Stacking of close-packed layers, with J₁, J₂, J₃, J₄, K and L

An infinite stack of close-packed layers has each layer in position A, B or C, unlike the one below. Let σᵢ = +1 if the step to layer i is A→B, B→C or C→A, and −1 otherwise. The energy is the sum over i of w = −J₁σᵢ₋₁σᵢ − J₂σᵢ₋₂σᵢ − J₃σᵢ₋₃σᵢ − J₄σᵢ₋₄σᵢ − Kσᵢ₋₃σᵢ₋₂σᵢ₋₁σᵢ − Lσᵢ₋₅σᵢ₋₄σᵢ₋₁σᵢ. Bound the least energy per layer, E₀, over all sequences, for (J₁, J₂, J₃, J₄, K, L) = (−1, −3, −1, −1, −1, −2), (−2, 1, 1, 1, −2, −2) and (−3, −2, −2, −2, 1, 2).

Call a layer h if its two neighbours have the same position, and c otherwise. Then σ changes sign exactly at the h layers, so the letters fix every term. A sequence is a walk v → v′ on 16 states, the last four symbols, and w(x) is the cost of appending x. For any function u, u(v′) − u(v) telescopes, so E₀ ≥ min [w + u(v′) − u(v)] over all steps. Any cycle's mean cost is an upper bound, and the best u reaches the minimum mean cycle.

For (−1, −3, −1, −1, −1, −2), no step is cheaper than appending h to cccc, so E₀ ≥ −1 − 3 − 1 − 1 − 1 − 2 = −9. Howard's policy iteration chooses one step p from each state, at first the cheapest. It keeps the best cycle, reroutes the states that miss it, and solves u(v) = w − (cycle mean) + u(v′) along p. The next round takes the steps of least w + u(v′). The table gives each round's p, after rerouting, and its u.

v | w(c) | w(h) | p₁ | u₁ | p₂ | u₂
cccc | 9 | −9 | h | −3 | h | −3
ccch | −1 | 1 | c | 5/2 | c | 5/2
cchc | 3 | −3 | h | 0 | h | 0
cchh | 1 | −1 | h | 11/2 | c | 1
chcc | 7 | −7 | h | −5 | h | −5
chch | 1 | −1 | h | −1/2 | h | −1/2
chhc | 5 | −5 | h | −7/2 | h | −7/2
chhh | −1 | 1 | c | 3 | c | 3
hccc | 5 | −5 | h | 1 | h | 1
hcch | −5 | 5 | c | −3/2 | c | −3/2
hchc | −1 | 1 | c | −5/2 | c | −5/2
hchh | −3 | 3 | c | −3 | c | −3
hhcc | 3 | −3 | h | −1 | h | −1
hhch | −3 | 3 | c | −2 | c | −2
hhhc | 1 | −1 | h | 1/2 | h | 1/2
hhhh | −5 | 5 | c | −1 | c | −1

Gaps are relative to the full range of the energy per layer, from the minimum to the maximum mean cycle, 25/2.
Round 1: repeating (hhchcchc) = 8H gives E₀ ≤ −7/2. The worst step, cchh → chhc, gives E₀ ≥ 1 − 7/2 − 11/2 = −8, a gap of 36%.
Round 2: repeating (hhchcchc) = 8H gives E₀ ≤ −7/2. Take u = u₂. Then no excess Δ = w + u(v′) − u(v) + 7/2 is negative:

v | u | Δ(c) | Δ(h)
cccc | −3 | 25/2 | 0
ccch | 5/2 | 0 | 3
cchc | 0 | 3/2 | 0
cchh | 1 | 0 | 9/2
chcc | −5 | 33/2 | 0
chch | −1/2 | 5/2 | 0
chhc | −7/2 | 11 | 0
chhh | 3 | 0 | 1/2
hccc | 1 | 9/2 | 0
hcch | −3/2 | 0 | 11
hchc | −5/2 | 0 | 13/2
hchh | −3 | 0 | 25/2
hhcc | −1 | 17/2 | 0
hhch | −2 | 0 | 11/2
hhhc | 1/2 | 3 | 0
hhhh | −1 | 0 | 17/2

Δ vanishes along hhch → hchc → chcc → hcch → cchc → chch → hchh → chhc → hhch, which repeats (cchchhch), the polytype 8H with layers ABCACBCB, so E₀ = (J₂ + 2L)/2 = −7/2. No other cycle ties. A cheapest fault, …(cchchhch) cchcchchhch (cchchhch)…, pays 3/2 on cchc → chcc. Now vary J₂ alone. As E₀ is concave, certificates at the crossings and limits (not shown) prove the whole table.

a ground state | E₀ | range
(ch) = 4H | 4 + J₂ | J₂ ≤ −13
(cchch) = 15R | (3J₂ − 6)/5 | −13 ≤ J₂ ≤ −8
(cchchhch) = 8H | (J₂ − 4)/2 | −8 ≤ J₂ ≤ 0
(cccchhhh) = 24R | (−4 − J₂)/2 | 0 ≤ J₂ ≤ 8
(h) = 2H | 2 − J₂ | J₂ ≥ 8

For (−2, 1, 1, 1, −2, −2), no step is cheaper than appending h to ccch, so E₀ ≥ −2 − 1 − 1 − 1 − 2 − 2 = −9.

v | w(c) | w(h) | p₁ | u₁ | p₂ | u₂ | p₃ | u₃
cccc | 3 | −3 | h | −22/3 | h | 0 | h | 0
ccch | 9 | −9 | h | −20/3 | h | 1/2 | h | 1/2
cchc | 3 | −3 | c | 0 | h | 3 | h | 3
cchh | 1 | −1 | h | 0 | h | 7 | h | 7
chcc | 5 | −5 | h | −16/3 | h | 2 | h | 2
chch | 7 | −7 | h | −8/3 | h | 7/2 | h | 7/2
chhc | 1 | −1 | h | 8/3 | c | 17/2 | c | 17/2
chhh | 3 | −3 | h | −4/3 | h | 11/2 | h | 11/2
hccc | −1 | 1 | c | −6 | c | 3/2 | c | 3/2
hcch | 5 | −5 | h | −8/3 | h | 9/2 | h | 9/2
hchc | −1 | 1 | c | −4 | c | 7/2 | c | 7/2
hchh | −3 | 3 | c | 2 | c | 8 | c | 8
hhcc | 1 | −1 | h | −4/3 | c | 5 | c | 5
hhch | 3 | −3 | c | 4/3 | c | 9 | h | 15/2
hhhc | −3 | 3 | c | −2 | c | 9/2 | c | 9/2
hhhh | −1 | 1 | c | −2/3 | c | 6 | c | 6

Gaps are relative to the full range, 7.
Round 1: repeating (hhcchh) = 18R gives E₀ ≤ −7/3. The worst step, cchc → chch, gives E₀ ≥ −3 − 8/3 = −17/3, a gap of 48%.
Round 2: repeating (hhhhcccc) = 24R gives E₀ ≤ −5/2. The worst step, hhch → hchh, gives E₀ ≥ −3 + 8 − 9 = −4, a gap of 21%.
Round 3: repeating (hhhhcccc) = 24R gives E₀ ≤ −5/2. Take u = u₃. Then no excess Δ = w + u(v′) − u(v) + 5/2 is negative:

v | u | Δ(c) | Δ(h)
cccc | 0 | 11/2 | 0
ccch | 1/2 | 14 | 0
cchc | 3 | 9/2 | 0
cchh | 7 | 5 | 0
chcc | 2 | 7 | 0
chch | 7/2 | 19/2 | 0
chhc | 17/2 | 0 | 1/2
chhh | 11/2 | 9/2 | 0
hccc | 3/2 | 0 | 5/2
hcch | 9/2 | 6 | 0
hchc | 7/2 | 0 | 7/2
hchh | 8 | 0 | 3
hhcc | 5 | 0 | 1
hhch | 15/2 | 3/2 | 0
hhhc | 9/2 | 0 | 17/2
hhhh | 6 | 0 | 7/2

Δ vanishes along hhhh → hhhc → hhcc → hccc → cccc → ccch → cchh → chhh → hhhh, which repeats (cccchhhh), the polytype 24R with layers ABCABCBCBCABCACACABCABAB, so E₀ = (2L − J₂)/2 = −5/2. No other cycle ties. A cheapest fault, …(cccchhhh) cchhhh (cccchhhh)…, pays 1 on hhcc → hcch. Now vary J₂ alone.

a ground state | E₀ | range
(ch) = 4H | 3 + J₂ | J₂ ≤ −25/2
(chchh) = 10H | (3J₂ − 10)/5 | −25/2 ≤ J₂ ≤ −5/2
(chh) = 9R | (J₂ − 8)/3 | −5/2 ≤ J₂ ≤ 4/5
(cccchhhh) = 24R | (−4 − J₂)/2 | 4/5 ≤ J₂ ≤ 8
(h) = 2H | 2 − J₂ | J₂ ≥ 8

For (−3, −2, −2, −2, 1, 2), no step is cheaper than appending h to hccc, so E₀ ≥ −3 − 2 − 2 − 2 + 1 − 2 = −10.

v | w(c) | w(h) | p₁ | u₁ | p₂ | u₂ | p₃ | u₃ | p₄ | u₄
cccc | 6 | −6 | h | 11 | h | 19/2 | h | 9/2 | h | 9/2
ccch | −6 | 6 | c | 25/2 | h | 11 | c | 6 | c | 6
cchc | 0 | 0 | c | 14 | h | 15/2 | h | 15/2 | h | 15/2
cchh | 4 | −4 | h | 1/2 | h | 1/2 | h | 1/2 | h | 1/2
chcc | 2 | −2 | h | 19/2 | h | 19/2 | h | 19/2 | c | 7
chch | −2 | 2 | h | 3 | h | 3 | h | 3 | h | 3
chhc | 4 | −4 | h | −1/2 | h | −1/2 | h | −1/2 | h | −1/2
chhh | 0 | 0 | c | 0 | c | 0 | c | 0 | c | 0
hccc | 10 | −10 | h | 7 | h | 11/2 | h | 1/2 | h | 1/2
hcch | −2 | 2 | h | 7 | h | 7 | h | 7 | h | 7
hchc | 4 | −4 | h | 7/2 | h | 7/2 | h | 7/2 | h | 7/2
hchh | 8 | −8 | h | −7/2 | h | −7/2 | h | −7/2 | h | −7/2
hhcc | 6 | −6 | h | 11/2 | h | 11/2 | h | 11/2 | h | 11/2
hhch | 2 | −2 | h | −1 | h | −1 | h | −1 | h | −1
hhhc | 8 | −8 | h | −9/2 | h | −9/2 | h | −9/2 | h | −9/2
hhhh | 4 | −4 | c | 4 | c | 4 | c | 4 | c | 4

Gaps are relative to the full range, 21/2.
Round 1: repeating (chhh) = 8H gives E₀ ≤ −9/2. The worst step, cchc → chch, gives E₀ ≥ 3 − 14 = −11, a gap of 62%.
Round 2: repeating (chhh) = 8H gives E₀ ≤ −9/2. The worst step, ccch → cchc, gives E₀ ≥ −6 + 15/2 − 11 = −19/2, a gap of 48%.
Round 3: repeating (chhh) = 8H gives E₀ ≤ −9/2. The worst step, chcc → hccc, gives E₀ ≥ 2 + 1/2 − 19/2 = −7, a gap of 24%.
Round 4: repeating (chhh) = 8H gives E₀ ≤ −9/2. Take u = u₄. Then no excess Δ = w + u(v′) − u(v) + 9/2 is negative:

v | u | Δ(c) | Δ(h)
cccc | 9/2 | 21/2 | 0
ccch | 6 | 0 | 5
cchc | 15/2 | 4 | 0
cchh | 1/2 | 15/2 | 0
chcc | 7 | 0 | 5/2
chch | 3 | 3 | 0
chhc | −1/2 | 29/2 | 0
chhh | 0 | 0 | 17/2
hccc | 1/2 | 37/2 | 0
hcch | 7 | 3 | 0
hchc | 7/2 | 12 | 0
hchh | −7/2 | 31/2 | 0
hhcc | 11/2 | 11/2 | 0
hhch | −1 | 11 | 0
hhhc | −9/2 | 45/2 | 0
hhhh | 4 | 0 | 1/2

Δ vanishes along chhh → hhhc → hhch → hchh → chhh, which repeats (chhh), the polytype 8H with layers ABCBCBAB, so E₀ = (J₁ − J₃ + 2J₄ − 2L)/2 = −9/2. No other cycle ties. A cheapest fault, …(chhh) hchhh (chhh)…, pays 17/2 on chhh → hhhh. Now vary L alone.

a ground state | E₀ | range
(cchchhch) = 8H | L − 1 | L ≤ −5/2
(cchchhhhch) = 10H | (3L − 10)/5 | −5/2 ≤ L ≤ −1/2
(chhhh) = 15R | (−12 − L)/5 | −1/2 ≤ L ≤ −1/8
(chhh) = 8H | (−5 − 2L)/2 | L ≥ −1/8